A semiclassical series with a proved remainder for a deep well on the line

(a) A particle on the line has H = −d²/dx² + V with V = g²F² and F = e^(2x) − e^x + 1 − e^(−x) (ħ²/2m = 1). E₀ is its lowest energy. Enclose E₀ for every g > 0.
(b) As in (a), with F = 2e^(2x) − 2e^x + 1 − e^(−x).
(c) As in (a), with F = 4e^(2x) − 4e^x + 1 − e^(−x).

Bounds are rounded outwards (lower ones down, upper ones up). Percentage gaps come from the rounded numbers as printed.

(a) Put y = e^(−x) > 0, so that y′ = −y.

If exp(−∫W) decays, E₀ lies between the extremes of the local energy U = V + W′ − W². With W = gF + W₁, U = g(F′ − 2FW₁) + A, where A = W₁′ − W₁². F grows while the corrections stay bounded, so the decay is assured.

Here F′ = y − 1/y + 2/y², which is 2 where F = 0. W₁ = −(y + 1)(y − 2)/(2(y² + 1)) makes the bracket equal to that everywhere, and A = −(y⁴ − 4y³ − 15y² + 6y + 4)/(4(y² + 1)²). Now
  (y² + 1)²(A + 9/8) = 7y⁴/8 + y³ + 6y² − 3y/2 + 1/8 = (9/2)(y − 1/6)² + 7y⁴/8 + y³ + 3y²/2 ≥ 0
  (y² + 1)²(3/4 − A) = y⁴ − y³ − 9y²/4 + 3y/2 + 7/4 = y(y − 3/2)²(y + 2) + (3/2)(y − 1)² + 1/4 ≥ 0
so 2g − 9/8 ≤ E₀ ≤ 2g + 3/4.

Next add W₂/g, with W₂ = (A − 1/2)/(2F) = y²(3y³ − y² − 12y − 6)/(8(y² + 1)³). Then U = 2g + 1/2 + B/g − W₂²/g², where B = W₂′ − 2W₁W₂ = y²(3y⁵ − 3y⁴ − 34y³ − 6y² + 33y + 12)/(4(y² + 1)⁴). Now
  (y² + 1)⁴(B + 2/5) = 2y⁸/5 + 3y⁷/4 + 17y⁶/20 − 17y⁵/2 + 9y⁴/10 + 33y³/4 + 23y²/5 + 2/5 = (y − 3/2)²(2y⁶/5 + 39y⁵/20 + 29y⁴/5 + 361y³/80 + 111y²/80 + 32y/135 + 8/45) + 17473y³/8640 + 1931y²/960 ≥ 0
  (y² + 1)⁴(2/3 − B) = 2y⁸/3 − 3y⁷/4 + 41y⁶/12 + 17y⁵/2 + 11y⁴/2 − 33y³/4 − y²/3 + 2/3 = y(y − 1/2)²[(2/3)y³(y − 1/16)² + 405y³/128 + 187y²/16 + 787y/48 + 1003/192] + (19/24)(y − 1003/1216)² + 79725/622592 ≥ 0
  (y² + 1)⁶(1/8 − W₂²) = y¹²/8 + 39y¹⁰/64 + 3y⁹/32 + 191y⁸/64 + 3y⁷/16 + y⁶/16 − 9y⁵/4 + 21y⁴/16 + 3y²/4 + 1/8 = (y − 1)²(y¹⁰/8 + y⁹/4 + 63y⁸/64 + 29y⁷/16 + 33y⁶/8 + 33y⁵/8 + 67y⁴/16 + 2y³ + 9y²/8 + y/4 + 1/8) + 3y⁸/2 + 5y⁷/2 ≥ 0
so 2g + 1/2 − 2/(5g) − 1/(8g²) ≤ E₀ ≤ 2g + 1/2 + 2/(3g).

The earlier formula gives the better upper bound at g = 2. At three couplings, the best bounds on E₀ and their gap as a share of the energy itself are
g | lower | upper | numerical (uncertified) | gap
2 | 4.26 | 4.75 | 4.49 | 11%
8 | 16.448 | 16.584 | 16.504 | 0.82%
32 | 64.487 | 64.521 | 64.502 | 0.053%

(b) Here F′ = y − 2/y + 4/y², which is 3 where F = 0. W₁ = −(y² − 2y − 4)/(2(y² + 2)) makes the bracket equal to that everywhere, and A = −(y⁴ − 8y³ − 28y² + 24y + 16)/(4(y² + 2)²). Now
  (y² + 2)²(A + 5/4) = y⁴ + 2y³ + 12y² − 6y + 1 = 9(y − 1/3)² + y⁴ + 2y³ + 3y² ≥ 0
  (y² + 2)²(4/5 − A) = 21y⁴/20 − 2y³ − 19y²/5 + 6y + 36/5 = (y − 2)²(21y²/20 + 11y/5 + 4/5) + 2y/5 + 4 ≥ 0
so 3g − 5/4 ≤ E₀ ≤ 3g + 4/5.

At three couplings, the last bounds on E₀ and their gap as a share of the energy itself are
g | lower | upper | numerical (uncertified) | gap
1 | 1.75 | 3.80 | 3.18 | 64%
4 | 10.75 | 12.80 | 12.00 | 17%
16 | 46.75 | 48.80 | 47.90 | 4.3%

(c) Here F′ = y − 4/y + 8/y², which is 5 where F = 0. W₁ = −(y² − 4y − 8)/(2(y² + 4)) makes the bracket equal to that everywhere, and A = −(y⁴ − 16y³ − 48y² + 96y + 64)/(4(y² + 4)²). Now
  (y² + 4)²(A + 7/5) = 23y⁴/20 + 4y³ + 116y²/5 − 24y + 32/5 = (45/2)(y − 8/15)² + 23y⁴/20 + 4y³ + 7y²/10 ≥ 0
  (y² + 4)²(3/4 − A) = y⁴ − 4y³ − 6y² + 24y + 28 = (y − 7/2)²(y² + 3y + 16/7) + 13y²/28 + 13y/4 ≥ 0
so 5g − 7/5 ≤ E₀ ≤ 5g + 3/4.

Next add W₂/g, with W₂ = (A + 97/100)/(2F) = −y²(9y³ + 59y² + 306y + 6)/(25(y² + 4)³). Then U = 5g − 97/100 + B/g − W₂²/g², where B = W₂′ − 2W₁W₂ = −y²(18y⁵ + 141y⁴ + 736y³ − 2610y² − 6144y − 96)/(25(y² + 4)⁴). Now
  (y² + 4)⁴(B + 9/40) = 9y⁸/40 − 18y⁷/25 − 51y⁶/25 − 736y⁵/25 + 126y⁴ + 6144y³/25 + 1536y²/25 + 288/5 = (y − 5)²(9y⁶/40 + 153y⁵/100 + 1527y⁴/200 + 433y³/50 + 8544y²/3125 + 576y/625 + 288/125) + 474773y⁴/25000 + 69599y³/1250 ≥ 0
  (y² + 4)⁴(18/25 − B) = 18y⁸/25 + 18y⁷/25 + 429y⁶/25 + 736y⁵/25 − 882y⁴/25 − 6144y³/25 + 4512y²/25 + 4608/25 = (y − 3/2)²(18y⁶/25 + 72y⁵/25 + 1209y⁴/50 + 2560y³/27 + 4736y²/25 + 8192y/75 + 2048/25) + 37y⁵/54 + 383y⁴/72 ≥ 0
  (y² + 4)⁶(1/8 − W₂²) = y¹²/8 + 1794y¹⁰/625 − 1062y⁹/625 + 9761y⁸/625 − 36216y⁷/625 + 5656y⁶/625 − 3672y⁵/625 + 299964y⁴/625 + 768y² + 512 = (y − 2)²(y¹⁰/8 + y⁹/2 + 5463y⁸/1250 + 8614y⁷/625 + 33291y⁶/625 + 62492y⁵/625 + 24492y⁴/125 + 256y³ + 288y² + 128y + 128) + 3048y⁵/25 + 270124y⁴/625 ≥ 0
so 5g − 97/100 − 9/(40g) − 1/(8g²) ≤ E₀ ≤ 5g − 97/100 + 18/(25g).

At three couplings, the last bounds on E₀ and their gap as a share of the energy itself are
g | lower | upper | numerical (uncertified) | gap
1 | 3.68 | 4.75 | 4.54 | 24%
4 | 18.965 | 19.210 | 19.167 | 1.3%
16 | 79.015 | 79.075 | 79.063 | 0.076%